Consistent marginals for the transverse-field Ising chain with second-neighbour bonds

Each site n ∈ ℤ has a spin ½, with Pauli matrices Xₙ, Yₙ, Zₙ, and

H = Σₙ [−XₙXₙ₊₁ − 0.5 XₙXₙ₊₂ − 1.5 Zₙ].

Bound the ground-state energy per site, e, by requiring a cluster's density matrix to look translation invariant.

Gaps and percentages come from the printed, rounded numbers.

On sites 1…4, sharing each term equally among its copies gives

K = −(1/3) (X₁X₂ + X₂X₃ + X₃X₄) − (1/4) (X₁X₃ + X₂X₄) − (3/8) (Z₁ + Z₂ + Z₃ + Z₄),

whose translates add up to H. The sectors of K begin at −1.9636 for even parity of the number of steps down from all spins up and −1.821 for odd. So e ≥ −1.9636 (bounds are verified and rounded outwards). Averaged over translations, the true state has the same reduced density matrix (marginal) on sites 1, 2, 3 and on 2, 3, 4, and minimizing ⟨K⟩ under that condition raises the bound to −1.9473. To see what matters, each row below requires one more operator to have the same mean on all its copies in the cluster. Each was picked for its gain and simplicity, from up to 13 tried at that step.

operator | copies' means in the previous optimal density matrix | e ≥ | part of the full gain so far
Zₙ | 0.70, 0.59, 0.59, 0.70 | −1.9494 | 87%
XₙXₙ₊₁ | 0.673, 0.647, 0.673 | −1.9473 | 100%

The multipliers of these conditions add terms that cancel between translates. Rounded, they give the certificate

K′ = −0.25 X₁X₂ − 0.5 X₂X₃ − 0.25 X₃X₄ − 0.25 X₁X₃ − 0.25 X₂X₄ − 0.2 Z₁ − 0.55 Z₂ − 0.55 Z₃ − 0.2 Z₄.

The sectors of K′ begin at −1.94731 for even parity and −1.838 for odd. So e ≥ −1.9474. The last row's −1.9473 uses the multipliers before rounding, in a separate certificate.

On sites 1…5, equal shares give −1.9472, and equal marginals on 1…4 and on 2…5 give −1.9215.

operator | copies' means in the previous optimal density matrix | e ≥ | part of the full gain so far
Zₙ | 0.72, 0.59, 0.54, 0.59, 0.72 | −1.9270 | 79%
XₙXₙ₊₁ | 0.689, 0.653, 0.653, 0.689 | −1.9219 | 98%

Rounded, the multipliers of these conditions give

K″ = −0.1 X₁X₂ − 0.4 X₂X₃ − 0.4 X₃X₄ − 0.1 X₄X₅ − 0.2 X₁X₃ − 0.1 X₂X₄ − 0.2 X₃X₅ − 0.1 Z₁ − 0.3 Z₂ − 0.7 Z₃ − 0.3 Z₄ − 0.1 Z₅.

The sectors of K″ begin at −1.92221 for even parity and −1.879 for odd. So e ≥ −1.9223. The last row's −1.9219 uses the multipliers before rounding, and the full −1.9215 uses all the conditions, in separate certificates.

Matrix-product states of bond dimension χ give e ≤ −1.887 (χ = 2 to 32). The best product state found has −1.8750, so the correlation energy is about 0.0120. The table's three lower bounds impose no condition, equal means for the terms of H, and equal marginals. The gap from the third to −1.887 is given relative to the correlation energy.

cluster | states | no condition | terms of H | marginals | gap | time
1, 2, 3 | 8 | −2 | −2 | −2 | 942% | 0.3 s
1…4 | 16 | −1.9636 | −1.9473 | −1.9473 | 503% | 0.02 s
1…5 | 32 | −1.9472 | −1.9215 | −1.9215 | 288% | 0.04 s
1…6 | 64 | −1.937 | −1.910 | −1.909 | 183% | 0.08 s
1…7 | 128 | −1.930 | −1.902 | −1.902 | 125% | 0.6 s

Hence −1.902 ≤ e ≤ −1.887. The lower bound comes from the marginals on sites 1…7, by a separate certificate that is not printed. On sites 1…7, operators outside H add nothing to the digits of −1.902.

uncertified mean | optimum on 4 spins | on 7 | trial state
XₙXₙ₊₁ | 0.664 | 0.691 | 0.723
XₙXₙ₊₂ | 0.664 | 0.668 | 0.705
Zₙ | 0.634 | 0.585 | 0.541

The optimum has entropy under 0.01 bits on sites 1…4 but 0.69 on 1, 2, 3, a drop that no translation-invariant state can have. On 1…7 the drop is 0.74 bits.

With coefficient g on O = Zₙ, equal marginals within sites 1…6 and freshly optimized trial states with χ ≤ 16 give:

g | e ≥ | e ≤ | product state | gap | ⟨O⟩ at the optimum | in the trial state
−0.375 | −1.523485 | −1.523474 | −1.523438 | too little correlation energy | 0.126 | 0.125
−0.75 | −1.59497 | −1.59437 | −1.59375 | 97% | 0.258 | 0.253
−1.5 | −1.909 | −1.887 | −1.8750 | 183% | 0.595 | 0.541
−2.25 | −2.466 | −2.443 | −2.344 | 23% | 0.850 | 0.877
−3 | −3.1408 | −3.1313 | −3.0000 | 7.2% | 0.934 | 0.944